Local energies for the transverse-field Ising model on a graph of six sites and ten bonds

The bonds ⟨ij⟩ are 1–2, 1–3, 1–4, 2–5, 2–6, 3–4, 3–5, 3–6, 4–5, 4–6. With Pauli matrices, H = Σ J ZᵢZⱼ − Σ h Xᵢ. Enclose the lowest eigenvalue E₀ for
  (a) J = −1; h = 4
  (b) J = 1; h = 4

Bounds are rounded outwards (lower ones down, upper ones up). Percentages come from the rounded numbers as printed.

(a) No off-diagonal element is positive, so by Perron–Frobenius some ground state is nonnegative and has every symmetry. Up to the site permutations (1 5 6), (1 5) and (3 4), and flipping all spins, the amplitudes (with their weights) are ψ₁ on ↑↑↑↑↑↑ (2), ψ₂ on ↓↑↑↑↑↑ (6), ψ₃ on ↑↓↑↑↑↑ (2), ψ₄ on ↑↑↓↑↑↑ (4), ψ₅ on ↓↓↑↑↑↑ (6), ψ₆ on ↓↑↓↑↑↑ (12), ψ₇ on ↓↑↑↑↓↑ (6), ψ₈ on ↑↓↓↑↑↑ (4), ψ₉ on ↑↑↓↓↑↑ (2), ψ₁₀ on ↓↓↓↑↑↑ (12), ψ₁₁ on ↓↓↑↑↓↑ (6), ψ₁₂ on ↓↑↑↑↓↓ (2). The weight w counts the configurations that share an amplitude. H is symmetric for the squared norm Σ wψ², and ⟨H⟩ = Σ wψ(Hψ)/Σ wψ². On the amplitudes, H acts as
  (Hψ)₁ = −10ψ₁ − 12ψ₂ − 4ψ₃ − 8ψ₄
  (Hψ)₂ = −4ψ₁ − 4ψ₂ − 4ψ₅ − 8ψ₆ − 8ψ₇
  (Hψ)₃ = −4ψ₁ − 4ψ₃ − 12ψ₅ − 8ψ₈
  (Hψ)₄ = −4ψ₁ − 2ψ₄ − 12ψ₆ − 4ψ₈ − 4ψ₉
  (Hψ)₅ = −4ψ₂ − 4ψ₃ − 2ψ₅ − 8ψ₁₀ − 8ψ₁₁
  (Hψ)₆ = −4ψ₂ − 4ψ₄ − 12ψ₁₀ − 4ψ₁₁
  (Hψ)₇ = −8ψ₂ + 2ψ₇ − 8ψ₁₀ − 4ψ₁₁ − 4ψ₁₂
  (Hψ)₈ = −4ψ₃ − 4ψ₄ + 4ψ₈ − 12ψ₁₀ − 4ψ₁₂
  (Hψ)₉ = −8ψ₄ + 2ψ₉ − 12ψ₁₁ − 4ψ₁₂
  (Hψ)₁₀ = −4ψ₅ − 12ψ₆ − 4ψ₇ − 4ψ₈ + 2ψ₁₀
  (Hψ)₁₁ = −8ψ₅ − 8ψ₆ − 4ψ₇ − 4ψ₉
  (Hψ)₁₂ = −12ψ₇ − 8ψ₈ − 4ψ₉ + 8ψ₁₂
The row sums are −34, −28, −28, −26, −26, −24, −22, −20, −22, −22, −24, −16, so E₀ ≥ −34 (Gershgorin).

For any positive ψ, the lowest level is a weighted average of the entry-by-entry ratios Hψ/ψ, as the overlap of ψ with that nonnegative ground state shows. So the least ratio is a lower bound (Barta), while ⟨H⟩ is an upper bound. ψ = (6, 4, 5, 4, 4, 3, 3, 3, 3, 3, 3, 3) gives Hψ = (−160, −104, −116, −92, −92, −80, −74, −72, −74, −70, −80, −48), with ratios of about −26.67, −26, −23.2, −23, −23, −26.67, −24.67, −24, −24.67, −23.33, −26.67, −16. The least gives E₀ ≥ −80/3 ≥ −26.6667, and ⟨H⟩ = (−1920 − 2496 − 1160 − 1472 − 2208 − 2880 − 1332 − 864 − 444 − 2520 − 1440 − 288)/(72 + 96 + 50 + 64 + 96 + 108 + 54 + 36 + 18 + 108 + 54 + 18) = −9512/387 ≤ −24.5788.

ψ = (17, 11, 11, 10, 9, 8, 8, 7, 8, 7, 8, 6) gives Hψ = (−426, −276, −276, −244, −226, −200, −184, −164, −184, −178, −200, −136), with ratios of about −25.06, −25.09, −25.09, −24.4, −25.11, −25, −23, −23.43, −23, −25.43, −25, −22.67. The least gives E₀ ≥ −178/7 ≥ −25.4286, and ⟨H⟩ = (−14484 − 18216 − 6072 − 9760 − 12204 − 19200 − 8832 − 4592 − 2944 − 14952 − 9600 − 1632)/(578 + 726 + 242 + 400 + 486 + 768 + 384 + 196 + 128 + 588 + 384 + 72) ≤ −24.7350.

Hence −25.4286 ≤ E₀ ≤ −24.7350, a gap of 4.7% of the trial energy's depth below the best unsymmetrized configuration (at −10). Numerically (uncertified) E₀ ≈ −24.7608, so the lower bound has 96% of the slack.

(b) Now
  (Hψ)₁ = 10ψ₁ − 12ψ₂ − 4ψ₃ − 8ψ₄
  (Hψ)₂ = −4ψ₁ + 4ψ₂ − 4ψ₅ − 8ψ₆ − 8ψ₇
  (Hψ)₃ = −4ψ₁ + 4ψ₃ − 12ψ₅ − 8ψ₈
  (Hψ)₄ = −4ψ₁ + 2ψ₄ − 12ψ₆ − 4ψ₈ − 4ψ₉
  (Hψ)₅ = −4ψ₂ − 4ψ₃ + 2ψ₅ − 8ψ₁₀ − 8ψ₁₁
  (Hψ)₆ = −4ψ₂ − 4ψ₄ − 12ψ₁₀ − 4ψ₁₁
  (Hψ)₇ = −8ψ₂ − 2ψ₇ − 8ψ₁₀ − 4ψ₁₁ − 4ψ₁₂
  (Hψ)₈ = −4ψ₃ − 4ψ₄ − 4ψ₈ − 12ψ₁₀ − 4ψ₁₂
  (Hψ)₉ = −8ψ₄ − 2ψ₉ − 12ψ₁₁ − 4ψ₁₂
  (Hψ)₁₀ = −4ψ₅ − 12ψ₆ − 4ψ₇ − 4ψ₈ − 2ψ₁₀
  (Hψ)₁₁ = −8ψ₅ − 8ψ₆ − 4ψ₇ − 4ψ₉
  (Hψ)₁₂ = −12ψ₇ − 8ψ₈ − 4ψ₉ − 8ψ₁₂
The row sums are −14, −20, −20, −22, −22, −24, −26, −28, −26, −26, −24, −32, so E₀ ≥ −32.

ψ = (3, 3, 4, 4, 4, 4, 4, 5, 5, 4, 4, 6) gives Hψ = (−54, −80, −84, −92, −84, −92, −104, −124, −114, −108, −100, −156), with ratios of about −18, −26.67, −21, −23, −21, −23, −26, −24.8, −22.8, −27, −25, −26. The least gives E₀ ≥ −27, and ⟨H⟩ = (−324 − 1440 − 672 − 1472 − 2016 − 4416 − 2496 − 2480 − 1140 − 5184 − 2400 − 1872)/(18 + 54 + 32 + 64 + 96 + 192 + 96 + 100 + 50 + 192 + 96 + 72) ≤ −24.3992.

ψ = (6, 8, 8, 9, 8, 9, 11, 12, 11, 10, 9, 16) gives Hψ = (−140, −184, −184, −206, −200, −224, −266, −300, −266, −252, −224, −400), with ratios of about −23.33, −23, −23, −22.89, −25, −24.89, −24.18, −25, −24.18, −25.2, −24.89, −25. The least gives E₀ ≥ −126/5 = −25.2, and ⟨H⟩ = (−1680 − 8832 − 2944 − 7416 − 9600 − 24192 − 17556 − 14400 − 5852 − 30240 − 12096 − 12800)/(72 + 384 + 128 + 324 + 384 + 972 + 726 + 576 + 242 + 1200 + 486 + 512) ≤ −24.5767.

Hence −25.2 ≤ E₀ ≤ −24.5767, a gap of 3.8% of the trial energy's depth below the best unsymmetrized configuration (at −8). Numerically E₀ ≈ −24.6018, so the lower bound has 96% of the slack.